Classical Heisenberg spins on the square lattice, with J₁, J₃ and J₄

The infinite square lattice consists of the integer points (x, y), with metric R² = x² + y². Each site has a classical unit vector S in three dimensions, and H = Σ J Sᵢ·Sⱼ, counting each pair once, with couplings labelled by symmetry class.

class | R² | example | pairs per site
1 | 1 | (0,0) to (1,0) | 2
3 | 4 | (0,0) to (2,0) | 2
4 | 5 | (0,0) to (2,1) | 4

Bound the ground-state energy per site, E₀, for (J₁, J₃, J₄) = (20, 1, −6), (2, 1, −1), (−20, 4, −1) and (4, −1, −2).

Decimal bounds are rounded outwards (lower ones down, upper ones up). The field that saturates the spins is rounded up, and gaps come from the printed bounds.

The Luttinger–Tisza method relaxes |S| = 1 on every site to ⟨|S|²⟩ = 1 on average. The energy is then a quadratic form in Fourier modes, so E₀ ≥ min λ(k), where λ is Λ = ½ Σ J e^(ik·r), summed over the separations r. Here k·r = ux + vy.
Λ = J₁(cos u + cos v) + J₃(cos 2u + cos 2v) + 2J₄(cos 2u cos v + cos u cos 2v)

Symmetric points of the zone give:
k₁ = (0°, 0°): 2J₁ + 2J₃ + 4J₄
k₂ = (180°, 0°): 2J₃
k₃ = (180°, 180°): 2J₃ − 2J₁ − 4J₄

For (20, 1, −6), in terms of each class's mean C = ⟨Sᵢ·Sⱼ⟩, the energy per site is E = 40C₁ + 2C₃ − 24C₄ ≥ −66. A squared sum of the spins a, b, c, … of a cluster is never negative, and averaging it over the cluster's symmetry images constrains these means. Brackets give the classes of its pairs. Elaborate squares can do better than simple ones, but are listed only where they match the best bound from λ.
On the rectangle a (0,0), b (2,0), c (0,1), d (2,1) [ac, bd in class 1; ab, cd in 3; ad, bc in 4], ⟨|a − b + c − d|²⟩ = 4 + 4C₁ − 4C₃ − 4C₄, so L₁ = 1 + C₁ − C₃ − C₄ ≥ 0.
On the straight row a (0,0), b (1,0), c (2,0) [ab, bc in 1; ac in 3], L₂ = ⟨|a + b + c|²⟩ = 3 + 4C₁ + 2C₃ ≥ 0.
On a (−1,−1), b (0,0), c (1,0), d (0,1) [bc, bd in 1; ab, cd in a further class 2, with R² = 2; ac, ad in 4], ⟨|b + c + d − a|²⟩ = 4 + 4C₁ − 4C₄, so L₃ = 1 + C₁ − C₄ ≥ 0. So E + 36 = 6L₁ + 4L₂ + 18L₃ ≥ 0.
In floating point, λ = 18, 2, −14 at the symmetric points. A numerical search suggests the line k = (180°, q). Along it, with t = cos q, λ = 26t² + 8t − 32, which is least at t = −2/13, where it is −424/13. The least found is −32.6154, at k = (180°, 98.8°). A grid of N steps along each reciprocal period misses at most B(2π/N)²/8, where B sums bounds on Λ's second derivatives in those phases. With B = 168, the grids N = 8, 64, 8192 (refined only where needed, in interval arithmetic) have the least λ = −32, −32.5712, −32.61538, and so prove E₀ ≥ −45.0, −32.78, −32.6154.
Coplanar spins at azimuth k·r on the site at r, with k = (180°, 98.8°), all at polar angle 90° (as whenever none is given), have C = (−0.576493, 0.023405, 0.400102) and E ≤ −32.6153. So −32.6154 ≤ E₀ ≤ −32.6153. Relative to the size of the upper bound, the gaps were 102% (bonds), 10% (squares) and 0.00031% (Luttinger–Tisza, all from the grid and rounding). The lower bound used only ⟨|S|²⟩ = 1, so it holds for every mode. The uniform mode has eigenvalue 18, so at magnetization M, E ≥ −32.6154 + 50.6154M², and a field h ≥ 101.24, which adds −hM, saturates the spins.

For (2, 1, −1), E = 4C₁ + 2C₃ − 4C₄ ≥ −10.
On a (1,−1), b (0,0), c (1,0), d (2,0), e (0,1), f (2,1) [ac, bc, be, cd, df in 1; ab, ad, ce, cf in 2; bd, ef in 3; ae, af, bf, de in 4], ⟨|a + b + c + d − e − f|²⟩ = 6 + 2C₁ + 4C₃ − 8C₄, so L₄ = 3 + C₁ + 2C₃ − 4C₄ ≥ 0. So E + 33/7 = (3/7)L₂ + (12/7)L₃ + (4/7)L₄ ≥ 0.
Here λ = 2, 2, 2 at the symmetric points. A numerical search suggests the line k = (q, q). Along it, with t = cos q, λ = −8t³ + 4t² + 8t − 2, which is least at t = −0.4343. The least found is −4.0646, at k = (115.7°, 115.7°). With B = 32, the grids N = 8, 64, 8192 have the least λ = −4, −4.0627, −4.0646, and so prove E₀ ≥ −6.5, −4.102, −4.0647.
Coplanar spins with k = (115.7°, 115.7°) have C = (−0.43365908, −0.62387960, 0.27055105) and E ≤ −4.0645. So −4.0647 ≤ E₀ ≤ −4.0645. The gaps were 146% (bonds), 16% (squares) and 0.0049% (Luttinger–Tisza, all from the grid and rounding).

For (−20, 4, −1), E = −40C₁ + 8C₃ − 4C₄ ≥ −52.
On the sites of L₂, ⟨|a − 2b + c|²⟩ = 6 − 8C₁ + 2C₃, so L₅ = 3 − 4C₁ + C₃ ≥ 0. So E + 36 = 8L₅ + 8(1 − C₁) + 4(1 − C₄) ≥ 0.
Here λ = −36, 8, 52 at the symmetric points. The least found is −36, at k₁.
Collinear spins with k = (0°, 0°) have C = (1, 1, 1) and E = −36. So E₀ = −36. The gaps were 44% (bonds) and 0 (squares).

For (4, −1, −2), E = 8C₁ − 2C₃ − 8C₄ ≥ −18. Better, E + 8 = 2L₁ + 6L₃ ≥ 0.
Here λ = −2, −2, −2 at the symmetric points. A numerical search suggests the line k = (2q, q). Along it, with t = cos q, λ = −32t⁵ − 24t⁴ + 32t³ + 30t² − 8, which is least at t = 0. The least found is −8, at k = (180°, 90°).
Coplanar spins with k = (180°, 90°) have C = (−1/2, 0, 1/2) and E = −8. So E₀ = −8. The gaps were 125% (bonds) and 0 (squares).